Weighted clusters for the spin-1/2 ring-exchange model on a partly bond-decorated Union Jack lattice, J = (0.8, 0.8, 1), K = −0.2

Spins 1/2 sit on the infinite Union Jack lattice with an extra site on each bond of one kind. Its 2D cell has six sites (A, B, C1 to C4), and A(1,0) is A shifted by (1,0) cells. Each cell's ten bonds form three symmetry classes:
class 1, J₁ = 0.8: A–A(1,0), A–A(0,1) (original bonds, making a connected net)
class 2, J₂ = 0.8: A–C1, A–C2, A–C3, A–C4(1,−1) (making four-arm stars)
class 3, J₃ = 1: B–C1, B–C2(0,1), B–C3(−1,0), B–C4 (making four-arm stars)
H = Σ J Sᵢ·Sⱼ + K Σ R counts each bond once, with K = −0.2 and ħ = 1. Each cell has a term R on the ring A–A(0,1)–A(1,1)–A(1,0). It is the cyclic permutation of the four spins plus its inverse. Bound the ground-state energy per site, e.

Bounds are rounded outwards (lower ones down, upper ones up). Unless stated otherwise, gaps and percentages come from the printed numbers.

Let c₁, c₂, c₃ be the means of ⟨S·S⟩ over each class and r that of ⟨R⟩ over the rings. Then e = (4/15)c₁ + (8/15)c₂ + (2/3)c₃ − (1/30)r. One bond has S·S = −3/4, 1/4 at total spin 0, 1, with levels −0.6, 0.2 in classes 1 and 2; −0.75, 0.25 in class 3. R lies between −2 and 2. Term by term, e ≥ −0.6 − (2/3) × 0.75 − (1/6) × 0.4 > −1.1667.

Any state bounds e from above. These repeat a unit along the given cell vectors, perhaps with commuting or disjoint gates on top, so that interval arithmetic can evaluate them on the infinite lattice.
optimized unit | repeated by | e ≤
six unentangled spins | (1,0) (0,1) | −0.3 + 10⁻⁶
one 12-site cluster | (1,1) (1,−1) | −0.4031
two 12-site clusters joined by four 3-site gates | (2,−2) (1,1) | −0.4279

For Anderson's cluster bound, spread one cell's total couplings, 1.6 for c₁, 3.2 for c₂, 4 for c₃ and −0.2 for r, over the matching terms in a cluster, to make an operator W. Averaged over its symmetry copies, ⟨W⟩ = 6e in the ground state, so e ≥ λ/6 for its lowest eigenvalue λ. The weights can be tuned, and other terms added with weights that cancel over equivalent places, since neither changes that average. These are five of 35 clusters tried with tuned weights, each the best trade-off of bound and simplicity in its size range, except IV, picked as a weaker contrast:
I, C1 with its two neighbours and five further sites: C1, A, B, A(−1,0), A(0,1), A(−1,1), C2(0,1), C3(−1,0)
II, B with its four neighbours and five further sites: B, C1, C4, C2(0,1), C3(−1,0), A(−1,1), A, A(−1,0), A(0,1), C1(−1,1)
III, a class-3 bond with its four neighbours and seven further sites: B, C1, A, C4, A(−1,1), C4(1,−1), C2(0,1), C3(−1,0), A(−1,0), A(0,1), C1(−1,1), C2, C3
IV, B with its four neighbours and eight further sites: B, C1, C4, C2(0,1), C3(−1,0), A, A(−1,0), A(0,1), A(−1,1), C2(−1,0), C3(0,1), C1(−1,1), C4(1,−1)
V, B with its four neighbours and nine further sites: B, C1, C4, C2(0,1), C3(−1,0), A(−1,1), A, A(−1,0), A(0,1), C1(−1,1), C1(−1,0), C1(0,1), C2(−1,1), C3(−1,1)

The table has certified lower bounds on e, with the number of free weights in brackets. The gap is from a row's best bound to the best trial state's energy, relative to 0.4196, that state's depth below the infinite-temperature energy −1/120.
cluster | sites | bonds by class | equal weights | tuned weights | added pair terms | added four-site terms | gap | seconds
I | 8 | 4+3+3 | −0.5769 | −0.5502 (3) | −0.5383 (9) | −0.5379 (61) | 26% | 0.4
II | 10 | 4+5+4 | −0.5339 | −0.5075 (6) | −0.5031 (16) | −0.5001 (160) | 17% | 6
III | 13 | 4+8+4 | −0.5023 | −0.4846 (8) | −0.4779 (28) | not run | 12% | 3
IV | 13 | 4+8+4 | −0.5192 | −0.4947 (1) | none free | none free | 16% | 0.5
V | 14 | 4+9+4 | −0.5061 | −0.4851 (8) | −0.4746 (33) | not run | 11% | 7
On V, tuned weights close 27% of the gap from −0.5061 and added pair terms 13%.

Number the sites of III from 1 to 13. Each row's terms share its weight evenly.
for | terms | equal weight | mean in a ground state of that W | tuned weight
c₁ | 3–9, 3–10 | 0.8 | −0.292 | 1.16
c₁ | 5–9, 5–10 | 0.8 | −0.322 | 0.44
c₂ | 2–3 | 0.4 | −0.030 | 0.8
c₂ | 3–6 | 0.4 | −0.315 | 0.3
c₂ | 3–12, 3–13 | 0.8 | −0.315 | 0.59
c₂ | 4–5 | 0.4 | −0.006 | 0.46
c₂ | 5–11 | 0.4 | −0.465 | 0.08
c₂ | 7–10, 8–9 | 0.8 | −0.376 | 0.97
c₃ | 1–2 | 1 | −0.385 | 1.06
c₃ | 1–4 | 1 | −0.399 | 0.96
c₃ | 1–7, 1–8 | 2 | −0.324 | 1.98
r | 9–5–10–3 | −0.2 | 1.067 | −0.2
Equal weights let c₂ be −0.465 on 5–11 but −0.006 on the equivalent 4–5. Tuning gives these two terms the weights 0.080 and 0.46, and both means become −0.241 in a mixture of the tuned W's lowest states. For total Sᶻ = 1/2, 3/2, 5/2, 7/2, 9/2, W's lowest levels are −2.9074, −2.9074, −2.9074, −2.8795, −1.9604, and no other sector goes below the least of them. With these rounded weights, interval Cholesky factorization proves W ≥ −2.9075, so e ≥ −0.4846.

That optimum still tells apart operators that the lattice makes equivalent. Added terms equalize the sets (a), (b) and (c) in turn, each the best of up to four tried, using seven of the 20 further free weights.
set | added terms | mean just before its turn | weight
(a) | S·S on 2–9, 2–10 | 0.054 | 0.05
(a) | S·S on 3–7, 3–8 | 0.049 | −0.18
(a) | S·S on 4–9, 4–10 | 0.034 | −0.11
(a) | S·S on 5–7, 5–8 | 0.033 | −0.08
(a) | S·S on 9–12, 10–13 | 0.144 | 0.32
(b) | S·S on 2–6 | 0.119 | −0.04
(b) | S·S on 4–11 | 0.007 | −0.02
(b) | S·S on 12–13 | 0.244 | 0.06
(c) | S·S on 2–12, 2–13 | 0.122 | −0.1
(c) | S·S on 6–12, 6–13 | 0.212 | 0.1
The twelve earlier weights are now 1.37, 0.23, 0.76, 0.31, 0.88, 0.38, 0.05, 0.82, 1.04, 0.98, 1.98, −0.2. With this rounding, W ≥ −2.8731, so e ≥ −0.4789, a gain of 0.0057. With unrounded weights, the three steps bring 65%, 22% and 14% of the gain (101% in all, owing to rounding). The table's −0.4779 comes from a separate certificate, with all 28 free weights tuned to seven decimals.

The best lower bound is the table's entry for V with added pair terms, whose certificate isn't printed. So −0.4746 ≤ e ≤ −0.4279, which is 0.1279 to 0.1746 below the unentangled state's −0.3.
uncertified mean | optimum of cluster V | best trial state | difference × coefficient in e
c₁ | −0.3632 | 0.1175 | 0.1282
c₂ | −0.1800 | −0.3531 | −0.0923
c₃ | −0.3520 | −0.3561 | −0.0027
r | 1.4112 | 1.0090 | 0.0134
The last column adds up to 0.0466, which differs from cluster V's gap of 0.0467 owing to rounding.

Retuning cluster III, without added terms, at other values of K gives these bounds, beside its uncertified means:
K | e ≥ | c₁ | c₂ | c₃ | r
−0.8 | −0.6611 | −0.49 | −0.05 | −0.37 | 1.94
−0.6 | −0.5971 | −0.48 | −0.06 | −0.37 | 1.90
−0.4 | −0.5357 | −0.40 | −0.13 | −0.36 | 1.76
0 | −0.4683 | −0.29 | −0.30 | −0.34 | −0.31
0.2 | −0.4996 | −0.25 | −0.27 | −0.36 | −1.38
0.6 | −0.6137 | −0.25 | −0.21 | −0.37 | −1.87
Used as a trial state at another K, the original ground state has energy e + ((1/6)r)(K + 0.2), which can't be below that row's bound. Since e ≤ −0.4279, K = 0.2 gives r ≥ (−0.4996 + 0.4279)/(1/15) ≥ −1.076.